Second-order bounds on the number of promoted electrons in HAlO

HAlO is linear, in the order H–Al–O along z. It has Al–H = 1.57 Å and Al–O = 1.60 Å. Ĥ is the Coulomb Hamiltonian of 10 electrons (12 more are frozen) in 9 orbitals: 5σ² 6σ² 7σ² 2π⁴ of Hartree–Fock (RHF) in cc-pVDZ, and the span of their 4 most occupied MP2 natural virtuals. Its rounded integrals define a finite-basis problem, not the continuum one. Energies are in Eh, with totals counted from E(RHF) = −317.315 Eh. The Fock levels are 5σ −1.162 (85% on O), 6σ −0.565 (51% on H), 7σ −0.445 (75% on O), 2π −0.397 (86% on O), 3π 0.504, 8σ 0.504 and 9σ 1.230. Percentages are uncertified weights of orbitals on atoms and, below, of vectors in excitations i → a of the RHF determinant (only the largest are listed).

ψ is the lowest of 1436 ¹A₁ states (in C₂v), and A is the number of promoted electrons, the total occupation of the orbitals that RHF leaves empty. Operators are projected on these states. Enclose ⟨A⟩ in ψ with a width quadratic in the error of the trial states φ: the normalized Møller–Plesset wavefunctions through a given order. A sharp floor under the second level may be used. Bounds are rounded outwards. Widths are taken from the printed bounds; other table entries, intermediate steps and diagnostics use unrounded values.

As exceptions, shares of the width and ratios quoted in the text come from the printed numbers. The bound s on the sine of φ's angle to ψ is rounded up.

The one-electron matrix of A has the rounded eigenvalues 0 (×5), 1 (×4). Filling the unrounded ones from either end with 5 pairs gives A₋ = 0 ≤ A ≤ A₊ = 8. The second ¹A₁ level (96% 2π → 3π), rounded down, is β = 0.381. A verified Cholesky factorization of Ĥ − β plus a rank-one term proves that only ψ lies below it (this step needs the whole matrix, and is not timed below). Let E and a be the means in φ, r = (Ĥ − E)φ, σ = ‖r‖ and f = (A − a)φ. By Temple and Eckart, the sine of φ's angle to ψ is at most s = σ/√(σ² + (β − E)²).

For x ⊥ φ, subtracting [Ĥ, |x⟩⟨φ| − |φ⟩⟨x|] from A leaves ⟨A⟩ unchanged since ψ is an eigenstate (the hypervirial theorem). In φ, the mean becomes a′ = a − 2⟨r, x⟩ and the spread ρ = ‖f − Kx‖, where K is Ĥ − E projected off φ. Splitting ψ along and across φ then puts ⟨A⟩ between a′ ∓ 2sρ + s²(A∓ − a′ ∓ 2σ‖x‖), and solving Kx ≈ f removes the term linear in s.

Order 6 has E = −0.1477 and σ = 0.04321, so s = 0.04321/√(0.04321² + 0.5287²) ≈ 0.0815. It has a = 0.1404, ‖f‖ = 0.5365 and ⟨r, f⟩ = −0.00165. On f, K has mean 2.0842 and root mean square 2.1991, so the best multiple is x = (2.0842/2.1991²) f = 0.431 f, with ρ = 0.5365×√(1 − (2.0842/2.1991)²) ≈ 0.171. With x minimizing ρ among m vectors f, Kf, …:
m | ms | ρ | ‖x‖ | a′ | 2sρ | lower | upper
0 | – | 0.537 | 0 | 0.1404 | 0.0874 | 0.05 | 0.28
1 | 12 | 0.171 | 0.231 | 0.1419 | 0.0279 | 0.11 | 0.23
2 | 33 | 0.102 | 0.269 | 0.1425 | 0.0166 | 0.124 | 0.212
4 | 62 | 0.0375 | 0.302 | 0.1421 | 0.00611 | 0.134 | 0.201
8 | 91 | 0.00203 | 0.315 | 0.1422 | 0.000330 | 0.140 | 0.195
16 | 130 | 1.88×10⁻⁵ | 0.315 | 0.1422 | 3.06×10⁻⁶ | 0.141 | 0.195

At m = 8 the bounds are 0.1422 − 0.000330 − 0.00663×(0.142 + 0.027) and 0.1422 + 0.000330 + 0.00663×(7.858 + 0.027). The two terms in ρ are then 1.2% of the width, against 76% at m = 0. The last x is 42% 2π² → 3π², 19% 7σ 2π → 3π 8σ and 6.3% 7σ² → 8σ², and its largest contributions to a′ − a are 0.0027 (2π² → 3π²), 0.0017 (7σ 2π → 3π 8σ) and −0.0010 (7σ 2π³ → 3π³ 8σ).

Diagonalization gives 0.1423, from which these errors are counted. Each row uses the first m within 15% of its best width (before clipping to A's range), and the last column divides its width by 0.142, the distance from RHF's 0 to the uncertified true 0.142 (A₋ or A₊ marks a bound no better than that):
φ | dimension | σ | s | error of a | of the last a′ | width at m = 0 | m used | lower | upper | relative width
RHF | 1 | 0.595 | 0.843 | −0.14 | −0.14 | 5.7 | 0 | A₋ | 5.7 | 40
order 1 | 78 | 0.319 | 0.534 | −0.00050 | −0.020 | 3.0 | 2 | A₋ | 2.6 | 18
order 2 | 751 | 0.188 | 0.340 | −0.018 | −0.0045 | 1.4 | 4 | 0.08 | 1.09 | 7.1
order 3 | 1380 | 0.134 | 0.247 | −0.00027 | −0.0019 | 0.90 | 4 | 0.10 | 0.65 | 3.9
order 4 | 1436 | 0.0945 | 0.177 | −0.0047 | −0.00086 | 0.57 | 4 | 0.12 | 0.41 | 2.0
order 6 | 1436 | 0.0432 | 0.0815 | −0.0019 | −0.00016 | 0.23 | 8 | 0.140 | 0.195 | 0.39
order 8 | 1436 | 0.0163 | 0.0309 | −0.00061 | −2.1×10⁻⁵ | 0.075 | 8 | 0.1420 | 0.1499 | 0.056

For RHF the commutator gains less than 15%. From order 1 to order 8, s falls 17-fold, the plain width 40-fold and the corrected one 330-fold. Every other configuration has A ≥ 1, so the RHF determinant has a weight of at least 0.8501 in ψ. The largest changes of occupation from RHF are 5σ −0.014, 7σ −0.035, 2π −0.090, 3π +0.090 and 8σ +0.040 (uncertified).

Changing Al–O from 1.60 Å, with new orbitals, order 8 gives:
Al–O | RHF | range | s | m | ρ | a′ | lower | upper
1.40 Å | 0 | [0, 8] | 0.0046 | 16 | 1.9×10⁻⁵ | 0.11847 | 0.11846 | 0.11864
1.90 Å | 0 | [0, 8] | 0.40 | 4 | 0.084 | 0.2 | A₋ | 1.5
2.20 Å | 0 | [0, 8] | 0.066 | 16 | 0.00085 | 0.233 | 0.231 | 0.267
2.60 Å | 0 | [0, 8] | 0.036 | 16 | 0.0058 | 0.254 | 0.253 | 0.265